Choosing N-representability conditions beyond P, Q and G: 9 electrons in 7 orbitals of the radical [CH2]N=NC(C)=O

The radical C₃H₅N₂O (SMILES [CH2]N=NC(C)=O, with its heavy atoms numbered from the left). Bond lengths in Å: N2–N3 1.25; C4–C5 1.50. We keep 9 electrons in 7 localized ROHF/6-31G orbitals of the doublet, and freeze the other 36. Filled in the mean field: 1 = sp(O), 2 = σ(C4–C5), 3 = π(N2–N3), 4 = p(O). Half filled: 5 = π*(N2–N3). Empty: 6 = σ*(C4–C5), 7 = outer π(N2–N3). Outer orbitals lie beyond the valence shells.

H = Σ h_pq E_pq + ½ Σ (pq|rs)(E_pq E_rs − δ_qr E_ps), where E_pq = a_p†a_q + b_p†b_q, and a and b annihilate up and down electrons. Our bounds are for this finite model, defined by these rounded integrals, with h_pq = h_qp, (pq|rs) = (qp|rs) = (rs|pq) and all others zero. Repulsion integrals under 10 were replaced by their mean field. All energies are in millihartree.
h11 = −4105, h22 = −3326, h33 = −2746, h44 = −3769, h55 = −2666, h66 = −2334, h77 = −1542, h12 = 17, h13 = 5, h15 = 24, h16 = −14, h17 = 48, h23 = 13, h24 = −118, h25 = 3, h26 = −315, h27 = −14, h34 = 46, h35 = 165, h36 = −5, h37 = 168, h45 = 124, h46 = 131, h47 = −94, h56 = −49, h57 = 19, h67 = 13
(11|11) = 868, (11|22) = 262, (11|33) = 185, (11|44) = 694, (11|55) = 212, (11|66) = 274, (11|77) = 197, (22|22) = 710, (22|33) = 207, (22|44) = 304, (22|55) = 254, (22|66) = 638, (22|77) = 212, (33|33) = 554, (33|44) = 209, (33|55) = 475, (33|66) = 206, (33|77) = 447, (44|44) = 715, (44|55) = 238, (44|66) = 313, (44|77) = 219, (55|55) = 520, (55|66) = 251, (55|77) = 420, (66|66) = 625, (66|77) = 210, (77|77) = 403
(14|14) = 105, (26|26) = 153, (35|35) = 143, (37|37) = 68, (45|45) = 20, (46|46) = 17, (57|57) = 56
(11|13) = 10, (11|15) = −36, (11|16) = 14, (11|17) = −24, (11|24) = 12, (11|26) = 44, (11|35) = −19, (11|45) = −82, (11|46) = −73, (11|47) = 43, (11|56) = 20, (11|67) = −13, (22|14) = 10, (22|26) = 29, (22|27) = 14, (22|34) = −10, (22|35) = −48, (22|36) = −10, (22|37) = −10, (22|46) = 36, (22|56) = −11, (22|67) = 25, (33|14) = −10, (33|15) = 16, (33|26) = 28, (33|34) = 10, (33|35) = 69, (33|36) = 14, (33|37) = −98, (33|45) = 38, (33|47) = −11, (33|57) = −20, (44|15) = −19, (44|17) = −12, (44|24) = 17, (44|26) = 52, (44|35) = −25, (44|45) = −77, (44|46) = −63, (44|47) = 40, (44|56) = 20, (44|67) = −12, (55|15) = 18, (55|26) = 38, (55|35) = −49, (55|36) = 11, (55|37) = −82, (55|45) = 41, (55|57) = 34, (66|27) = 12, (66|35) = −46, (66|36) = −11, (66|37) = −10, (66|46) = 34, (66|67) = 23, (77|14) = −11, (77|15) = 13, (77|26) = 27, (77|35) = 22, (77|36) = 10, (77|37) = −58, (77|45) = 29
(14|15) = −20, (14|16) = −21, (14|17) = 10, (24|26) = 16, (26|27) = 10, (26|35) = −10, (34|35) = 19, (35|37) = −20, (35|57) = −63, (37|45) = −10, (37|57) = 10, (45|46) = 12

How cheaply can we bound the energy E of the lowest doublet to within 0.3? The variational 2-RDM (two-electron reduced density matrix) lower bound, or bootstrap, is a semidefinite program. Its unknowns are the one- and two-body moments (expectation values), and it minimizes ⟨H⟩ under conditions that the true state meets. The moments that it finds, the minimizer, need not be those of any state. They can be taken real, and averaged over spin rotations. For an open shell, averaging over rotations makes the program smaller but the bound weaker. We start with the sum rules ⟨N⟩ = 9, ⟨E_pq N⟩ = 9⟨E_pq⟩ and ⟨S²⟩ = ¾, and with ⟨O†O⟩ ≥ 0 for every O that removes two electrons (the P condition), adds two (Q) or moves one (G). At each step we try further conditions, going on to larger ones, up to a limit, if none gains much. We shortlist them by their results, and from that list keep the cheapest that meets the target, or else the cheapest that gains at least three quarters as much as the best.

For orbital 1, say, α1 = a1†a1, β1 = b1†b1, α1′ = 1 − α1, n1 = E11, m1 = 2 − n1, q1 = n1 − 1, S1 is its spin, and z1, s1 and d1 project on zero, single and double occupation. A configuration lists the number of electrons in each orbital. The upper bound comes from a truncated configuration-interaction (CI) trial state, here CI in the configurations 2222100, 2022120, 2212101, 2202102, 2212200, 2202201, 2112210, 2211201, 2220210, 2220120, 2022111 and 2121120, at −18301.762. Its main configurations, with their weights rounded down, are 2222100 98.8%, 2022120 0.60%, 2212101 0.38%, 2202102 0.09%, 2212200 0.04%. We build several such states with the help of full CI, which is affordable here, and pick one with a small error. Full CI also guides the search, by showing how much is left to gain. Numbers are computed in floating point unless they are called proved. Proved bounds are rounded outwards. Unproved energies and gains can be off by 1 in their last digit, as we round them so that they add up. Working uses the printed numbers, an expectation value given without working uses the unrounded moments, and a 0 may be a small number rounded.

Step 1. P, Q and G give −18303.918, which leaves a gap of 2.156. We show a few of the moments, rounded, in units of 10⁻⁴. We mostly pick ones that differ a lot from the trial state's, or that a test below depends on.
moment | meaning | trial state | minimizer
d7 | outer π(N2–N3) doubly occupied | 10 | 32
n6n7 | electrons in σ*(C4–C5) times electrons in outer π(N2–N3) | 0 | 83
S2·S5 | spin correlation of σ(C4–C5) and π*(N2–N3) | 0 | 31
S5·S6 | spin correlation of π*(N2–N3) and σ*(C4–C5) | 0 | 32
S5·S7 | spin correlation of π*(N2–N3) and outer π(N2–N3) | −23 | −36
E73 | an electron from π(N2–N3) to outer π(N2–N3) | 82 | 98
E73² | a pair from π(N2–N3) to outer π(N2–N3) | −615 | −752
Against the trial state, the minimizer changes the terms of H that move no electrons by +3.24. Among the others, it saves most on moving an electron from π(N2–N3) to outer π(N2–N3) (−1.94), then a pair from π(N2–N3) to outer π(N2–N3) (−0.93), then a pair from σ(C4–C5) to σ*(C4–C5) (−0.75).

Erdahl's T1 condition is ⟨O†O + OO†⟩ ≥ 0 for any sum O of products of three annihilators. The three-body terms cancel. T2 is like T1, but for products of a creator followed by two annihilators. The negative eigenvalues of the whole T1 matrix, over spin orbitals, add up to −419 in those units, with most weight on products of the orbitals 357 (26%), 256 (22%), 356 (8%) and 257 (7%). Those of T2 add up to −1609, led by 7†57 (10%), 3†35 (8%), 7†37 (6%) and 6†56 (5%).

To find the numbered tests, we scan thousands of simple inequalities at the minimizer, and pick a few that it breaks, favouring short ones with a large estimated gain.

(1) An odd number of electrons in π*(N2–N3) leaves a net spin. With Y = q5 and T = S5 + 2 S7, Y + 2Tz is odd, so its square is at least 1, and averaging over rotations gives 3Y² + 4T² ≥ 3.
⟨Y²⟩ = ⟨1 − s5⟩ = 10000 − 9968 = 32
⟨T²⟩ = ⟨¾ s5 + 3 s7 + 4 S5·S7⟩ = ¾(9968) + 3(4) + 4(−36) = 7344
⟨3Y² + 4T² − 3⟩ = 3(32) + 4(7344) − 30000 = −528, which is impossible. The trial state gives 136.

(2) Let T = S2 + S6, the spin of σ(C4–C5) and σ*(C4–C5), and R = S − T. They must couple to spin ½, so T·S = ½(S² + T² − R²) is 0 if T² = 0, and otherwise has these ranges: T² = ¾, −¼ to ¾; T² = 2, −½ to 1. So T² − T·S ≥ 0.
⟨T·R⟩ = ⟨S1·S2 + S2·S3 + S2·S4 + S2·S5 + S2·S7 + S1·S6 + S3·S6 + S4·S6 + S5·S6 + S6·S7⟩ = 0 + 1 + 0 + 31 + 0 + 0 + (−1) + 0 + 32 + (−1) = 62
With T·S = T² + T·R, ⟨T² − T·S⟩ = ⟨−T·R⟩ = −62, which is impossible. The trial state gives 0.5.

(3) While outer π(N2–N3) holds one electron, the other orbitals have spin 0 or 1, to make ½ in all. Then S7·S = ½(S² + S7² − (S − S7)²) is ¾ or −¼. So S7·S ≥ −¼ s7.
⟨S7·S⟩ = ⟨¾ s7 + S1·S7 + S2·S7 + S3·S7 + S4·S7 + S5·S7 + S6·S7⟩ = ¾(4) + 0 + 0 + 1 + (−1) + (−36) + (−1) = −34
⟨¼ s7 + S7·S⟩ = ¼(4) + (−34) = −33, which is impossible. The trial state gives 27.4. Mixing in 33/60.4 ≈ 55% of the trial state would repair it, so alone it can close at most that much of the gap.

T2′ extends T2 by letting each of its two squares add its own single annihilators, on any of the same orbitals, to O. Braces limit O to some orbitals. Three sets in braces give the orbitals for each of O's three factors. Doublet or quartet limits O to that spin. We can ask that a few orbitals have a positive reduced density matrix, with only the electron numbers and spins that the other orbitals can complete. Its higher moments are new unknowns, shared with any other condition on those orbitals.
A condition's cost is its number of Lagrange multipliers: one for an equation or inequality, and r(r + 1)/2 for each spin block with r rows, which makes 3724 for P, Q and G. Its least eigenvalue is that of its matrix at the current minimizer, in the moments' units, with a row for each distinct product of operators. Its gain is the rise in the bound when we add it and solve again. A density matrix has a row for each allowed state. Higher moments are chosen to make the least eigenvalue as large as possible, even where kept conditions share them.
To search for good orbitals for a type of condition, we estimate the gains of many choices, solve with up to three of the most promising, and list the best. Other candidates may just take the orbitals of a numbered test. In all we solve with 13 conditions, and list 10.
condition | cost | least eigenvalue | gain
(3) alone | 1 | – | 0.353
(2) alone | 1 | – | 1.123
(3) for every choice of orbitals | 7 | – | 0.353
density matrix of {5,7} | 15 | −5.5 | 0.666
(2) for every choice of orbitals | 21 | – | 1.171
doublet T2 on {2,6}†{5}{2,6} | 36 | −41 | 0.660
T1 on {3,5,7} | 37 | −19 | 1.529
density matrix of {3,5,7} | 104 | −2.2 | 1.642
density matrices of {2,5,7}, {3,5,7} and {5,6,7} | 312 | −3.9 | 1.652
T2′ on {5,7}†{3,5,7}{3,5,7} | 321 | −26 | 1.268
We keep T1 on {3,5,7}, and the gap falls to 0.627.

Step 2. The unit is now 10⁻⁵.
moment | meaning | trial state | minimizer
m2q5 | holes in σ(C4–C5) times excess electrons in π*(N2–N3) | 10 | 128
m3n6 | holes in π(N2–N3) times electrons in σ*(C4–C5) | 10 | 879
n6n7 | electrons in σ*(C4–C5) times electrons in outer π(N2–N3) | 4 | 890
S2·S5 | spin correlation of σ(C4–C5) and π*(N2–N3) | 0 | 184
E62² | a pair from σ(C4–C5) to σ*(C4–C5) | −15494 | −15690

The negative eigenvalues of T1 add up to −2027, led by 256 (20%), 227 (11%), 366 (10%) and 257 (8%). Those of T2 add up to −10048, led by 6†27 (10%), 2†36 (8%), 6†26 (5%) and 2†25 (5%).

(4) An odd number of electrons in σ(C4–C5), π*(N2–N3) and σ*(C4–C5) leaves a net spin. With Y = m2 − q5 − n6 and T = S2 − S5 + S6, Y + 2Tz is odd, so 3Y² + 4T² ≥ 3.
⟨Y²⟩ = ⟨1 + m2 + n6 + 2 z2 − s5 + 2 d6 − 2 m2q5 − 2 m2n6 + 2 q5n6⟩ = 100000 + 1282 + 1297 + 2(628) − 99818 + 2(638) − 2(128) − 2(2525) + 2(77) = 141
⟨T²⟩ = ⟨¾ s2 + ¾ s5 + ¾ s6 − 2 S2·S5 + 2 S2·S6 − 2 S5·S6⟩ = ¾(27) + ¾(99818) + ¾(20) − 2(184) + 2(−11) − 2(−95) ≈ 74699
⟨3Y² + 4T² − 3⟩ = 3(141) + 4(74699) − 300000 = −781, which is impossible. The trial state gives 175. So alone it can close at most 781/956 ≈ 82% of the gap.

(5) The spin of π*(N2–N3) can couple to σ(C4–C5) only while that holds one electron, and S2·S5 is −¾ in a singlet and ¼ in a triplet. So S2·S5 ≤ ¼ s2.
⟨¼ s2 − S2·S5⟩ = ¼(27) − 184 ≈ −177, which is impossible. The trial state gives 3.2.

We solve with 16 conditions, and list 9.
condition | cost | least eigenvalue | gain
(4) alone | 1 | – | 0.020
(5) alone | 1 | – | 0.003
density matrix of {2,5} | 15 | −89 | 0.003
density matrix of {3,5,7} | 104 | −2.7 | 0.113
(4) for every choice of orbitals | 105 | – | 0.023
density matrices of {2,5,7}, {3,5,7} and {5,6,7} | 312 | −22 | 0.123
T1 on {3,6}{2,3,5,7}{2,5,6,7} | 573 | −194 | 0.100
T2′ on {4,5,6}†{2,6}{2,4,6} | 573 | −170 | 0.095
T2 on {4,5,6,7}†{2,6}{2,4,6} | 606 | −187 | 0.106
The last addition has cut the gain of the density matrix of {3,5,7} from 1.642 to 0.113. We keep the density matrix of {3,5,7}, and the gap falls to 0.514.

Step 3.
moment | meaning | trial state | minimizer
m2n6 | holes in σ(C4–C5) times electrons in σ*(C4–C5) | 2452 | 2525
m3n6 | holes in π(N2–N3) times electrons in σ*(C4–C5) | 10 | 903
m4n6 | holes in p(O) times electrons in σ*(C4–C5) | 39 | 106
n6n7 | electrons in σ*(C4–C5) times electrons in outer π(N2–N3) | 4 | 884
E62² | a pair from σ(C4–C5) to σ*(C4–C5) | −15494 | −15681

The negative eigenvalues of T1 add up to −2061, led by 256 (21%), 366 (12%), 227 (9%) and 257 (9%). Those of T2 add up to −9753, led by 6†27 (9%), 2†36 (9%), 6†26 (6%) and 2†25 (6%).

(6) This tests a diagonal element of T1 on σ(C4–C5), p(O) and σ*(C4–C5), with u = a2a4a6, writing (u,v) for ⟨u†v + vu†⟩.
(u,u) = ⟨α2α4α6 + α2′α4′α6′⟩ = ⟨½ n6 + ¼ m2m4 − ¼ m2n6 − ¼ m4n6 + ⅓ S2·S4 + ⅓ S2·S6 + ⅓ S4·S6⟩ = ½(1289) + ¼(60) − ¼(2525) − ¼(106) + ⅓(−3) + ⅓(−11) + ⅓(0) ≈ −2.9, which is impossible. The trial state gives 0.

We solve with 24 conditions, and list 10.
condition | cost | least eigenvalue | gain
T1 on {2,4,6} | 37 | −9.0 | 0.022
T2 on {2,3,5,6,7}†{2}{6} | 70 | −205 | 0.021
density matrix of {2,4,6} | 104 | −0.73 | 0.031
doublet T2 on {2,6}†{2,6}{5,7} | 136 | −263 | 0.016
T2′ on {2,6,7}†{2,6}{2,6} | 177 | −106 | 0.016
density matrices of {2,5,7}, {3,5,7} and {5,6,7} | 312 | −24 | 0.010
density matrix of {2,4,6,7} | 847 | −9.9 | 0.127
T1 on {1,2,4,5,6} | 875 | −212 | 0.051
T2′ on {2,5,6,7}†{2,6}{2,6,7} | 898 | −327 | 0.051
T2 on {2,3,6,7}†{2,6}{2,5,6,7} | 1386 | −292 | 0.059
We keep the density matrix of {2,4,6,7}, and the gap falls to 0.387.

Step 4. The unit is now 10⁻⁶.
moment | meaning | trial state | minimizer
m3n7 | holes in π(N2–N3) times electrons in outer π(N2–N3) | 8086 | 8455
S2·S3 | spin correlation of σ(C4–C5) and π(N2–N3) | 0 | 11
S2·S5 | spin correlation of σ(C4–C5) and π*(N2–N3) | 0 | 2106
S5·S6 | spin correlation of π*(N2–N3) and σ*(C4–C5) | −1 | −1880
E62² | a pair from σ(C4–C5) to σ*(C4–C5) | −154939 | −156697
Against the trial state, the minimizer changes the terms of H that move no electrons by +0.80. Among the others, it saves most on moving a pair from σ(C4–C5) to σ*(C4–C5) (−0.27), then an electron from π(N2–N3) to outer π(N2–N3) (−0.23), then two electrons from π(N2–N3) and π*(N2–N3) to outer π(N2–N3) (−0.09).

The negative eigenvalues of T1 add up to −7192, led by 256 (64%), 357 (12%), 236 (4%) and 255 (3%). Those of T2 add up to −30257, led by 2†25 (19%), 6†56 (16%), 5†26 (16%) and 5†37 (4%).

(7) Let T = S3 + S5 + S7, the spin of π(N2–N3), π*(N2–N3) and outer π(N2–N3), and R = S − T. They must couple to spin ½, so T·S = ½(S² + T² − R²) is 0 if T² = 0, and otherwise has these ranges: T² = ¾, −¼ to ¾; T² = 2, −½ to 1; T² = 15/4, −¾ to 5/4. So T² − T·S ≥ 0.
⟨T·R⟩ = ⟨S1·S3 + S2·S3 + S3·S4 + S3·S6 + S1·S5 + S2·S5 + S4·S5 + S5·S6 + S1·S7 + S2·S7 + S4·S7 + S6·S7⟩ = 0 + 11 + (−32) + (−61) + 0 + 2106 + (−1) + (−1880) + 0 + (−9) + (−14) + (−53) = 67
With T·S = T² + T·R, ⟨T² − T·S⟩ = ⟨−T·R⟩ = −67, which is impossible. The trial state gives 28.4. So alone it can close at most 67/95.4 ≈ 70% of the gap.

(8) This tests the amplitude for moving an electron from σ*(C4–C5) to outer π(N2–N3) with the T1 operators u = a3a5a7 and v = a3a5a6.
(u,u) = ⟨α3α5α7 + α3′α5′α7′⟩ = ⟨¼ m3 + ¼ n7 − ¼ m3q5 − ¼ m3n7 + ¼ q5n7 + ⅓ S3·S5 + ⅓ S3·S7 + ⅓ S5·S7⟩ = 0
(v,v) = ⟨α3α5α6 + α3′α5′α6′⟩ = ⟨¼ m3 + ¼ n6 − ¼ m3q5 − ¼ m3n6 + ¼ q5n6 + ⅓ S3·S5 + ⅓ S3·S6 + ⅓ S5·S6⟩ = 3488
(u,v) = ⟨−a7†a6α3′ + a7†a6α5⟩ = ⟨⅙ E76 − ⅙ E76m3 + ⅙ E76q5 − ⅙ E73E36 − ⅙ E56E75⟩ = 507
For O = 10u − v, (O,O) = 100(0) + 3488 − 20(507) = −6652, which is impossible. The trial state gives 1618. So alone it can close at most 6652/8270 ≈ 80% of the gap.

We solve with 15 conditions, and list 10.
condition | cost | least eigenvalue | gain
(7) alone | 1 | – | 0.011
(8) alone | 1 | – | 0.002
doublet T2 on {2}†{2}{5} | 3 | −2696 | 0.001
(7) for every choice of orbitals | 35 | – | 0.013
density matrix of {2,5,6} | 104 | −258 | 0.015
density matrices of {2,3,5}, {2,4,5} and {2,5,6} | 312 | −263 | 0.018
T1 on {4,6}{2,5,6}{2,3,4,6} | 423 | −2327 | 0.013
density matrix of {3,5,6,7} | 847 | −26 | 0.043
T2′ on {2,3,4,5}†{5,6}{5,6,7} | 1068 | −53 | 0.019
T2 on {2,3,6,7}†{2,6}{2,5,6,7} | 1386 | −2751 | 0.013
We keep the density matrix of {3,5,6,7}, and the gap falls to 0.344.

Step 5. The unit is now 10⁻⁵.
moment | meaning | trial state | minimizer
n7 | electrons in outer π(N2–N3) | 605 | 638
m2n6 | holes in σ(C4–C5) times electrons in σ*(C4–C5) | 2452 | 2502
S2·S5 | spin correlation of σ(C4–C5) and π*(N2–N3) | 0 | 15
E62² | a pair from σ(C4–C5) to σ*(C4–C5) | −15494 | −15664
E65m2 | an electron from π*(N2–N3) to σ*(C4–C5), times holes in σ(C4–C5) | 0 | −46

The negative eigenvalues of T1 add up to −165, led by 357 (24%), 256 (22%), 246 (13%) and 236 (7%). Those of T2 add up to −833, led by 5†26 (9%), 2†25 (7%), 6†56 (5%) and 2†26 (5%).

(9) An odd number of electrons in σ(C4–C5), p(O), π*(N2–N3) and σ*(C4–C5) leaves a net spin. With Y = m2 + m4 − q5 − n6 and T = S2 + S4 − S5 + S6, Y + 2Tz is odd, so 3Y² + 4T² ≥ 3.
⟨Y²⟩ = ⟨1 + m2 + m4 + n6 + 2 z2 + 2 z4 − s5 + 2 d6 + 2 m2m4 − 2 m2q5 − 2 m2n6 − 2 m4q5 − 2 m4n6 + 2 q5n6⟩ = 83
⟨T²⟩ = ⟨¾ s2 + ¾ s4 + ¾ s5 + ¾ s6 + 2 S2·S4 − 2 S2·S5 + 2 S2·S6 − 2 S4·S5 + 2 S4·S6 − 2 S5·S6⟩ = 74910
⟨3Y² + 4T² − 3⟩ = 3(83) + 4(74910) − 300000 = −111, which is impossible. The trial state gives 22.7. So alone it can close at most 111/133.7 ≈ 83% of the gap.

(10) This tests the amplitude for moving an electron from π*(N2–N3) to σ*(C4–C5) with the T1 operators u = a2b5a6, v = b2a5a6, w = a2a6b6 and x = a2a5b6.
(u,u) = ⟨α2β5α6 + α2′β5′α6′⟩ = ⟨¼ m2 + ¼ n6 − ¼ m2q5 − ¼ m2n6 + ¼ q5n6 − ⅓ S2·S5 + ⅓ S2·S6 − ⅓ S5·S6⟩ = 3
(v,v) = ⟨β2α5α6 + β2′α5′α6′⟩ = ⟨¼ m2 + ¼ n6 − ¼ m2q5 − ¼ m2n6 + ¼ q5n6 − ⅓ S2·S5 − ⅓ S2·S6 + ⅓ S5·S6⟩ = 9
(w,w) = ⟨α2α6β6 + α2′α6′β6′⟩ = ⟨½ m2 + d6 − ½ m2n6⟩ = 10
(x,x) = ⟨α2α5β6 + α2′α5′β6′⟩ = ⟨¼ m2 + ¼ n6 − ¼ m2q5 − ¼ m2n6 + ¼ q5n6 + ⅓ S2·S5 − ⅓ S2·S6 − ⅓ S5·S6⟩ = 21
(u,v) = ⟨−a2†b5†b2a5⟩ = ⟨⅔ S2·S5⟩ = 10
(u,w) = ⟨b6†b5α2′ − b6†b5α6⟩ = ⟨−½ E65n6 + ⅓ E65m2 − ⅙ E62E25⟩ = −6
(u,x) = ⟨−a5†b6†b5a6⟩ = ⟨⅔ S5·S6⟩ = −2
(v,w) = ⟨a2†b6†b2a5⟩ = ⟨−⅙ E65m2 + ⅓ E62E25⟩ = 8
(v,x) = ⟨−a2†b6†b2a6⟩ = ⟨⅔ S2·S6⟩ = −8
(w,x) = ⟨−a6†a5α2′ + a6†a5β6⟩ = ⟨½ E65n6 − ⅙ E65m2 − ⅙ E62E25⟩ = −2
For O = 5u − 4v + 3w − x, (O,O) = 25(3) + 16(9) + 9(10) + 21 − 40(10) + 30(−6) − 10(−2) − 24(8) + 8(−8) − 6(−2) = −474, which is impossible. The trial state gives 312. So alone it can close at most 474/786 ≈ 60% of the gap.

We solve with 28 conditions, and list 12. From a long list like this one we also drop some at random, but never the best of all.
condition | cost | least eigenvalue | gain
(10) alone | 1 | – | 0.002
(9) alone | 1 | – | 0.009
T1 on {2,5,6} | 37 | −13 | 0.003
density matrix of {3,4,5,7} | 847 | −0.30 | 0.050
T2′ on {2,3,4,5}†{5,6}{5,6,7} | 1068 | −5.5 | 0.022
doublet T2 on {2,3,4,5,6}†{4,6}{2,5,6} | 1540 | −14 | 0.012
T1 on {4,5,6,7}{2,3,4,6,7}{2,3,5,6,7} | 2556 | −25 | 0.031
T1 on {2,3,4,5,6,7} | 2695 | −25 | 0.033
T2 on {2,4,6}†{2,4,5}{2,3,4,6,7} | 3747 | −24 | 0.023
T2′ on {4,5,6,7}†{2,3,4}{2,4,6,7} | 4944 | −15 | 0.033
T2 on {2,4,5,6}†{3,6,7}{2,4,5,7} | 5268 | −21 | 0.024
all of T1 | 6958 | −25 | 0.036
We keep the density matrix of {3,4,5,7}, and the gap falls to 0.294.

These five additions cost 2682, and meet the target. Leaving out each addition in turn would lose 0.000, 0.000, 0.082, 0.044 and 0.050. So the density matrix of {3,5,7}, the costliest that the target can spare, could now be dropped, which would save 104 and leave a gap of 0.294. For comparison, P, Q and G would leave 0.389 with all of T1 at a cost of 6958, or 0.237 with all of T2′ at a cost of 74781.

For the member of the multiplet with Sz = S, which S₊ annihilates, instead of the average over rotations, P, Q and G alone would cost 10675 and leave an energy gap of 0.336.

For the conditions that we kept, the Lagrange multipliers write H as a constant plus terms with nonnegative expectation values (a sum-of-squares certificate, too long to print). Rounding them and the trial state, checking in exact arithmetic and rounding the result outwards proves −18302.056 ≤ E ≤ −18301.761.
Evaluating the certificate in the trial state shows where the remaining gap is, rounded so as to add up: 0.040 in Q, 0.102 in G, 0.021 in the density matrix of {2,4,6,7}, 0.046 in the density matrix of {3,5,6,7} and 0.085 in the density matrix of {3,4,5,7}. The other conditions have under 0.001 each. Full CI gives −18301.994, so 0.232 of the gap is the trial state's own error.